Barta's bound for the XY model on a 12-site fragment of the simple cubic lattice

For 12 spins 1/2, H = Σ (SᵢˣSⱼˣ + SᵢʸSⱼʸ) over 16 bonds: 1–3, 2–8, 3–5, 4–5, 4–6, 4–9, 5–7, 5–10, 6–7, 6–8, 6–11, 7–12, 9–10, 9–11, 10–12, 11–12. Bound the lowest energy E with total Sᶻ = 0, and the step from E to the lowest energy with Sᶻ = 1.

Bounds are rounded outwards (lower ones down, upper ones up) unless marked “about”, and the stars' minima are rounded down. Errors and the step's range come from the printed bounds.

Rotating the sublattice {1,2,5,6,9,12} by π about z (Marshall) makes every exchange element −1/2, so E ≥ min Hψ/ψ for any ψ > 0 on the 924 configurations with 6 spins down. If a counts antiparallel bonds, ψ = 1 has Hψ/ψ = −0.5a. As a is at most 16 and averages 16×2×6×6/(12×11) = 96/11, −8 ≤ E ≤ −4.363.

Take ψ = tᵃ with t = 1.14. Exchanging an antiparallel bond's spins adds −½t^(the change in a) to the diagonal energy. The worst configuration at each a:
a | configurations | down spins of the worst | Hψ/ψ
16 | 2 | {3,4,7,8,10,11} | −½(2t⁻¹ + 8t⁻⁴ + 6t⁻⁵) ≥ −4.804
15 | 4 | {2,3,4,7,10,11} | −½(t + t⁻¹ + 3t⁻³ + 7t⁻⁴ + 3t⁻⁵) ≥ −4.873
14 | 2 | {1,2,4,7,10,11} | −½(2t + 6t⁻³ + 6t⁻⁴) ≥ −4.942
13 | 4 | {1,3,4,7,10,11} | −½(t⁻² + 3t⁻³ + 6t⁻⁴ + 3t⁻⁵) ≥ −3.953
12 | 50 | {2,3,6,7,9,10} | −½(4 + 6t⁻¹ + 2t⁻²) ≥ −5.402
11 | 92 | {1,2,6,7,9,10} | −½(3t + 4 + 3t⁻¹ + t⁻²) ≥ −5.411
10 | 150 | {1,6…10} | −½(6t + 4) ≥ −5.420
9 | 188 | {1,2,4,5,7,9} | −½(t³ + 2t² + 3t + 2 + t⁻¹) ≥ −5.189
8 | 188 | {1,4,6,8,9,10} | −½(2t³ + 2t² + 4t) ≥ −5.062
7 | 144 | {2…7} | −½(t⁵ + 2t⁴ + t³ + t + 1 + t⁻¹) ≥ −4.902
6 | 80 | {3…8} | −½(2t⁵ + 2t⁴ + 2t) ≥ −4.755
5 | 16 | {1,3…7} | −½(t⁵ + 2t⁴ + t³ + t²) ≥ −4.043
4 | 4 | {1,3,4,5,9,10} | −½(2t⁵ + 2t⁴) ≥ −3.615
So E ≥ −5.420. Raising t worsens the row a = 10, and lowering it a = 11. Numerically, those values of a hold 22% and 25% of the true state's weight.

For comparison, a star of d bonds with Sᶻ = m has its lowest level at −Δ/4 − ½√((d+1)²/4 + (Δ² − 1)m²) if |m| ≤ (d − 1)/2, where Δ = 0 is the zz coupling. Its polarized states, at Δd/4, lie higher. H is the sum of the stars of 2 and 3 bonds around {3,4,7,8,10,11}, with the minima −½√(1.5² − 1×0.5²) and −4/4, so E ≥ −2×0.708 − 4×1 = −5.416.

The eigenvector certifies −4.85164 ≤ E ≤ −4.85163. Barta's and Rayleigh's bounds, each optimized, with parameters counted after symmetry and errors relative to that upper end:
  tᵃ (1 parameter): −5.412 (12%) and −4.660 (3.9%)
  a factor per bond (6 parameters): −5.281 (8.9%) and −4.809 (0.88%)
  + pairs at distance 2 (15 parameters): −4.989 (2.8%) and −4.8455 (0.13%)
  + all pairs (22 parameters): −4.953 (2.1%) and −4.8481 (0.073%)
Rayleigh's best t is about 1.175, and at its unrounded value Barta's bound is about −5.5.

With 5 spins down, such functions give [−4.762, −4.6666]. So by them alone the step lies between −4.762 + 4.8481 = 0.0861 and −4.6666 + 4.953 = 0.2864. That sector's eigenvector certifies [−4.66872, −4.66871], and the two eigenvectors narrow the difference to [0.18291, 0.18293].